Casimir inequalities for a spin-½ Heisenberg strip with four sites, one square and two pentagons per cell

Each cell n ∈ ℤ has spins aₙ, bₙ, cₙ and dₙ of length ½ (ħ = 1), and

H = Σₙ [3 aₙ·bₙ + 4 (aₙ·dₙ + bₙ·cₙ + bₙ·aₙ₊₁ + cₙ·dₙ + dₙ·bₙ₊₁)].

Bound the ground-state energy per cell, e, in exact rationals by adding angular momenta.

Bounds and percentage ranges are rounded outwards (lower ends down, upper ends up), but a fraction's decimal after ≈ is rounded to the nearest. The gap and percentages come from the printed bounds.

Averaged over n, let x = ⟨aₙ·bₙ⟩, y = ⟨aₙ·dₙ⟩, z = ⟨bₙ·cₙ⟩, u = ⟨bₙ·aₙ₊₁⟩, v = ⟨cₙ·dₙ⟩ and w = ⟨dₙ·bₙ₊₁⟩, so that e = 3x + 4y + 4z + 4u + 4v + 4w. A block here is two groups of spins, with one coupling inside each and one between them. The pairs in a group of total length A add up to [A(A + 1) − Σs(s + 1)]/2, and groups of lengths A ≥ B have a scalar product in [−B(A + 1), AB]. A block's lowest level is a linear inequality on the means, and a linear program combines these.

Single bonds give x ≥ −3/4, y ≥ −3/4, z ≥ −3/4, u ≥ −3/4, v ≥ −3/4 and w ≥ −3/4, so e ≥ −9/4 − 3 − 3 − 3 − 3 − 3 = −69/4 = −17.25.

Blocks of three spins:
- b₁·(a₁ + a₂) ≥ −½×(1 + 1), so x + u ≥ −1 (the last optimum had −3/2).
- d₁·(a₁ + c₁) ≥ −½×(1 + 1), so y + v ≥ −1 (was −3/2).
- b₁·(c₁ + a₂) ≥ −½×(1 + 1), so z + u ≥ −1 (was −3/2).
- b₂·(d₁ + c₂) ≥ −½×(1 + 1), so z + w ≥ −1 (was −3/2).
- b₂·(d₁ + a₃) ≥ −½×(1 + 1), so u + w ≥ −1 (was −3/2).
Then e = 3(x + u) + 4(y + v) + (1/2)(z + u) + (7/2)(z + w) + (1/2)(u + w) ≥ −3 − 4 − 1/2 − 7/2 − 1/2 = −23/2 = −11.5. An optimal point is x = −1/2, y = −1/2, z = −1/2, u = −1/2, v = −1/2, w = −1/2.

Blocks of four spins:
- b₁·(a₁ + c₁ + a₂) ≥ −½×(3/2 + 1), so x + z + u ≥ −5/4 (was −3/2).
- d₁·(a₁ + c₁ + b₂) ≥ −½×(3/2 + 1), so y + v + w ≥ −5/4 (was −3/2).
Then e = 3(x + z + u) + 4(y + v + w) + (z + u) ≥ −15/4 − 5 − 1 = −39/4 = −9.75. An optimal point is x = −1/4, y = −1/4, z = −1/4, u = −3/4, v = −3/4, w = −1/4. Such blocks of five or six gain nothing in x, y, z, u, v and w alone.

Bring in the uncoupled p = ⟨bₙ·dₙ⟩, q = ⟨bₙ·bₙ₊₁⟩ and r = ⟨bₙ·dₙ₊₁⟩, which must cancel in the end:
- With b₁ + b₂ + d₂ of length ½ or 3/2, 3 a₂·(b₁ + b₂ + d₂) + b₁·b₂ + b₁·d₂ + b₂·d₂ is at least −9/4 − 3/4 = −3 or −15/4 + 3/4 = −3, so 3x + 3y + 3u + p + q + r ≥ −3.
- b₂·(d₁ + a₂ + c₂ + a₃) ≥ −½×(2 + 1), so x + z + u + w ≥ −3/2.
- b₂·(d₁ + c₂ + a₃) ≥ −½×(3/2 + 1), so z + u + w ≥ −5/4.
- c₁·(b₁ + d₁) ≥ −½×(1 + 1), so z + v ≥ −1.
- (b₁ + c₁ + d₁)² ≥ 3/4 (spin ½ or more) puts its three pairs' sum at or above (3/4 − 3×3/4)/2, so z + v + p ≥ −3/4.
- With d₁ + b₂ of length 0 or 1, −2 b₁·(d₁ + b₂) + d₁·b₂ is at least 0 − 3/4 = −3/4 or −1 + 1/4 = −3/4, so w − 2p − 2q ≥ −3/4.
- With b₁ + b₂ of length 0 or 1, −2 d₂·(b₁ + b₂) + b₁·b₂ is at least 0 − 3/4 = −3/4 or −1 + 1/4 = −3/4, so −2p + q − 2r ≥ −3/4.
Then e = (16/21)(3x + 3y + 3u + p + q + r) + (5/7)(x + z + u + w) + (12/7)(y + v + w) + (z + u + w) + (8/7)(z + v) + (8/7)(z + v + p) + (4/7)(w − 2p − 2q) + (8/21)(−2p + q − 2r) ≥ −16/7 − 15/14 − 15/7 − 5/4 − 8/7 − 6/7 − 3/7 − 2/7 = −265/28 ≈ −9.4643. An optimal point is x = −1/4, y = −11/28, z = −13/28, u = −13/28, v = −15/28, w = −9/28, p = 1/4, q = −1/28, r = 3/28.

All two-group blocks of up to six among seven consecutive spins (ordered a₁, b₁, c₁, d₁, a₂, …), with 24 unknowns, give e ≥ −8.9010 from 21 inequalities, a separate certificate that is not printed. The uncoupled p, q and r were picked with hindsight, by trying subsets of the means in this program's certificate.

From above, take products of blocks in which two groups at full length are coupled to their least total spin. The projection theorem gives the moments, and a bond between blocks has their product. Periods of 1 and 2 cells were searched.
- Single spins, repeated every cell: point a₁, c₁ up and b₁, d₁ down. Then x = −1/4, y = −1/4, z = −1/4, u = −1/4, v = −1/4 and w = 1/4, so e ≤ −15/4 = −3.75.
- Pairs, repeated every cell: couple b₁ with a₂ to a singlet, so that ⟨b₁·a₂⟩ = −3/4; likewise c₁ with d₁. Then x = 0, y = 0, z = 0, u = −3/4, v = −3/4 and w = 0, so e ≤ −6.
- Up to five spins, repeated every cell: couple a₁ + c₁ (spin 1) with b₁ + d₁ (spin 1) to a singlet, so that, for example, ⟨a₁·b₁⟩ = −1/2. Then x = −1/2, y = −1/2, z = −1/2, u = 0, v = −1/2 and w = 0, so e ≤ −15/2 = −7.5.

Numerically, locally translation-invariant density matrices on 11 spins certify e ≥ −8.067 (1 s for the best cluster tried), and a matrix-product state of bond dimension 32 certifies e ≤ −8.025 (0.9 s). The gap between the rational bounds −8.9010 (from all two-group blocks) and −15/2 is 1.40, about 17% of |e| ≈ 8.025. By the numerical bounds, the rational lower bound's own error is 59 to 63% of that gap.

The matrix-product state has x = −0.359, y = −0.536, z = −0.536, u = −0.149, v = −0.378, w = −0.138, p = 0.200, q = 0.025 and r = 0.104 (uncertified). Its excess over −265/28 is the sum of each inequality's slack times its multiplier:

inequality | slack | multiplier | product
3x + 3y + 3u + p + q + r ≥ −3 | 0.197 | 16/21 | 0.150
x + z + u + w ≥ −3/2 | 0.318 | 5/7 | 0.227
y + v + w ≥ −5/4 | 0.198 | 12/7 | 0.339
z + u + w ≥ −5/4 | 0.427 | 1 | 0.427
z + v ≥ −1 | 0.086 | 8/7 | 0.098
z + v + p ≥ −3/4 | 0.036 | 8/7 | 0.041
w − 2p − 2q ≥ −3/4 | 0.162 | 4/7 | 0.093
−2p + q − 2r ≥ −3/4 | 0.167 | 8/21 | 0.064

These products, from the rounded means, add up to 1.439.

With coupling J on the y, z, u, v and w bonds, e = 3x + Jy + Jz + Ju + Jv + Jw. Leaving out the uncoupled pairs, the inequalities above give:

J | optimal x, y, z, u, v, w | e ≥
0 to 3 | −3/4, −1/4, −1/4, −1/4, −3/4, −1/4 | −9/4 − (7/4)J
3 to 12 | −1/4, −1/4, −1/4, −3/4, −3/4, −1/4 | −3/4 − (9/4)J